Temple and Lehmann bounds for an ion with a frozen exponential core in the s wave

In the continuum in three dimensions, H = −½∇² + V(r) in atomic units, with V(r) = −2/r − 2(1/r + 1)e^(−2r). Bound the lowest level E with ℓ = 0, using N-term polynomials in r times r e^(−4r) or in r² times r e^(−4r²) as reduced radial functions. Errors are relative to the binding energy.

Bounds are rounded outwards (lower ones down, upper ones up), and Temple's parameter ρ is rounded down. Errors and the gap come from the printed numbers.

Temple's bound, E ≥ ⟨H⟩ − σ²/(ρ − ⟨H⟩) with σ² = ⟨H²⟩ − ⟨H⟩², follows from (H − E)(H − ρ) ≥ 0. It needs a ρ above ⟨H⟩ and no higher than the rest of this sector's spectrum. Interval arithmetic shows V ≥ −4/r. That Coulomb potential, a constant plus ½[−b/r] with b = 8, adds ½[−b²/(2n + 2)²] to that constant for n nodes. It therefore has its second level at ½[−(8/4)²] ≈ −2.000, so take ρ = −2. For reference, node counting gives −6.14621519 < E < −6.14621517. The tables give the N-term Ritz upper bound, that state's variance and Temple bound, and Lehmann's lower bound. Brackets give errors from the middle of the node count's interval.

For u = r e^(−4r), Hu/u = 2/r − 8 − 2e^(−2r)/r − 2e^(−2r). ⟨1/r⟩ = 4, ⟨e^(−2r)/r⟩ = 2.56 and ⟨e^(−2r)⟩ = 0.512, so ⟨H⟩ ≈ −6.14400. The square is 4/r² − 32/r + 64 − 8e^(−2r)/r² + 24e^(−2r)/r + 32e^(−2r) + 4e^(−4r)/r² + 8e^(−4r)/r + 4e^(−4r), so ⟨H²⟩ ≈ 128.0000000 − 128.0000000 + 64.0000000 − 204.8000000 + 61.4400000 + 16.3840000 + 85.3333333 + 14.2222222 + 1.1851852 ≈ 37.764741 and σ² ≈ 0.016005. Temple subtracts 0.016005/4.1440 ≈ 0.003862.
With u normalized and ru added, the matrices of 1, H and H² are S ≈ [[1, 0.375], [0.375, 0.1875]], H ≈ [[−6.144, −2.3312], [−2.3312, −0.68008]] and G ≈ [[37.7647, 14.245], [14.245, 17.0714]]. From the unrounded entries, Ritz's equation is λ² + 1.7851733λ − 26.796414 ≈ 0. Lehmann's bound, the best Temple bound in the span, is the root below ρ of det(G − ρH − λ(H − ρS)), here λ² − 34.448200λ − 249.56349 ≈ 0.
N | Ritz | its σ² | its Temple bound | Lehmann
1 | −6.1440 (0.036%) | 0.0160 | −6.1479 (0.027%) | −6.1479 (0.027%)
2 | −6.14550 (0.012%) | 0.0370 | −6.1545 (0.13%) | −6.1476 (0.023%)
3 | −6.1462124 (0.000045%) | 0.000678 | −6.14638 (0.0027%) | −6.146247 (0.00052%)
4 | −6.14621472 (7.5×10⁻⁶%) | 0.000148 | −6.146251 (0.00058%) | −6.1462210 (0.000095%)
At N = 4, the Ritz state's innermost 1% of probability carries 88% of σ², and its outermost 1% carries 1%. The node count's ρ = −0.86 would take Lehmann's bound to −6.1462183 (0.000051%).

For u = r e^(−4r²), Hu/u = −2/r + 12 − 32r² − 2e^(−2r)/r − 2e^(−2r). ⟨1/r⟩ = 4√2/√π ≈ 3.19154, ⟨r²⟩ = 3/16 = 0.1875, ⟨e^(−2r)/r⟩ ≈ 1.79306 and ⟨e^(−2r)⟩ ≈ 0.475105, so ⟨H⟩ ≈ −4.91941. The square is 4/r² − 48/r + 144 + 128r − 768r² + 1024r⁴ + 8e^(−2r)/r² − 40e^(−2r)/r − 48e^(−2r) + 128r e^(−2r) + 128r²e^(−2r) + 4e^(−4r)/r² + 8e^(−4r)/r + 4e^(−4r), so ⟨H²⟩ ≈ 64.000 − 153.194 + 144.000 + 51.065 − 144.000 + 60.000 + 89.502 − 71.723 − 22.805 + 21.087 + 8.767 + 33.482 + 8.791 + 0.994 ≈ 89.97 and σ² ≈ 65.77. Temple subtracts 65.77/2.919 ≈ 22.53.
Adding r²u gives S ≈ [[1, 0.1875], [0.1875, 0.0585938]], H ≈ [[−4.91941, −0.889352], [−0.889352, −0.0415582]] and G ≈ [[89.9666, 8.4195], [8.4195, 3.00997]]. From the unrounded entries, Ritz's equation is λ² − 0.157958λ − 25.0242 ≈ 0. Lehmann's is λ² + 8.95584λ − 392.339 ≈ 0.
N | Ritz | its σ² | its Temple bound | Lehmann
1 | −4.919 (20%) | 65.8 | −27.5 (347%) | −27.5 (347%)
2 | −4.92 (20%) | 68.1 | −28.3 (360%) | −24.8 (304%)
3 | −5.55 (9.7%) | 66.9 | −24.4 (297%) | −18.4 (199%)
4 | −5.60 (8.9%) | 70.7 | −25.3 (312%) | −18.0 (193%)
6 | −5.80 (5.6%) | 71.9 | −24.8 (304%) | −15.98 (160%)
8 | −5.90 (4.0%) | 71.7 | −24.3 (295%) | −15.07 (145%)
At N = 8 (1.6 s), the Ritz state's innermost 1% of probability carries 81% of σ², and its outermost 1% carries 1%.

With ρ = −2, the tables give at best −6.1462210 ≤ E ≤ −6.14621472, a gap of 0.00010%.